Where the heavier nuclei go in He₂H₂⁵⁺ as an uneven chain

Sites 1–4 are fixed on the z axis at 0, 1.65, 2.75 and 4.4. Arrangement I has He on 1 and 2; II has He on 1 and 3; III has He on 1 and 4; IV has He on 2 and 3. The other sites hold protons. An electron in ℝ³ has H = −½Δ − Σ Zᵢ/rᵢ in atomic units, Zᵢ being the 4 charges and rᵢ its distances to them. How do I, II, III and IV rank by the ground energy E, and by E + U with the nuclear repulsion U?

Bounds are rounded outwards (lower ones down, upper ones up). Differences and the percentage come from the printed bounds.

First, each one's point group, its repulsion, and the upper bound from an atomic orbital exp(−Zᵢrᵢ) on the best site:
I (C∞v): U = 2/1.1 + 5/1.65 + 4/2.75 + 2/4.4 is in [6.75757, 6.75758]. Site 2 feels the potential 1/1.1 + 2/1.65 + 1/2.75 ≈ 2.48, and gives E ≤ −4.44.
II (C∞v): U = 2/1.1 + 4/1.65 + 5/2.75 + 2/4.4 is in [6.51515, 6.51516]. Site 3 feels the potential 1/1.1 + 1/1.65 + 2/2.75 ≈ 2.24, and gives E ≤ −4.20.
III (D∞h): U = 1/1.1 + 4/1.65 + 4/2.75 + 4/4.4 is in [5.69696, 5.69697]. Site 1 feels the potential 1/1.65 + 1/2.75 + 2/4.4 ≈ 1.42, and gives E ≤ −3.42.
IV (D∞h): U = 4/1.1 + 4/1.65 + 4/2.75 + 1/4.4 is in [7.74242, 7.74243]. Site 2 feels the potential 2/1.1 + 1/1.65 + 1/2.75 ≈ 2.79, and gives E ≤ −4.71.

By Lieb's monotonicity theorem, E can't fall if none of the 6 distances shrinks. No matching of equal nuclei does that for any two of I, II, III and IV.

Write E = −k²/2. Relative to −½Δ + k²/2, each k/rᵢ has the eigenvalue 1/n on the nth shell of Sturmians (hydrogen orbitals with exponent k) about its site. Raising these to 1/(N+1) past shell N can only strengthen the attraction, and dropping them only weaken it, so finite matrices enclose E (Birman–Schwinger). The table has these enclosures, and how many of the 6 pairs they order.
N | I | II | III | IV | by E | by E+U | time
2 | [−5.78, −3.19] | [−5.72, −2.96] | [−5.57, −2.43] | [−6.20, −3.89] | 0 | 0 | 0.1 s
4 | [−4.77, −4.08] | [−4.59, −3.79] | [−4.13, −3.10] | [−5.36, −4.69] | 2 | 0 | 90 ms
6 | [−4.61, −4.38] | [−4.39, −4.15] | [−3.76, −3.38] | [−5.23, −5.03] | 5 | 3 | 0.1 s
8 | [−4.565, −4.474] | [−4.35, −4.23] | [−3.66, −3.48] | [−5.191, −5.112] | 6 | 3 | 0.1 s
12 | [−4.543, −4.511] | [−4.317, −4.281] | [−3.605, −3.542] | [−5.173, −5.145] | 6 | 5 | 0.3 s

N = 12 leaves open I/II in E + U. The ground state is invariant under its point group, and the same shells give a floor ρ under the second invariant level. So an invariant Gaussian trial function with variance σ² has Temple's E ≥ ⟨H⟩ − σ²/(ρ − ⟨H⟩).
I: 204 functions (12 s) give E ≤ ⟨H⟩ ≤ −4.530612 and σ² ≤ 0.000210; with ρ = −3.72, E(I) ≥ −4.530612 − 0.000210/0.810612 ≥ −4.53088.
II: 204 functions (11 s) give E ≤ ⟨H⟩ ≤ −4.303164 and σ² ≤ 0.000136; with ρ = −3.65, E(II) ≥ −4.303164 − 0.000136/0.653164 ≥ −4.30338.

With the best bounds above, the differences in E are I − IV in [0.614, 0.643], II − I in [0.22723, 0.22772] and III − II in [0.698, 0.762]. So IV < I < II < III. The widest enclosure is 4.1% of the least difference between IV and III, 1.54. The differences in E + U are II − III in [0.056, 0.121], I − II in [0.01469, 0.01520] and IV − I in [0.342, 0.371]. So III < II < I < IV.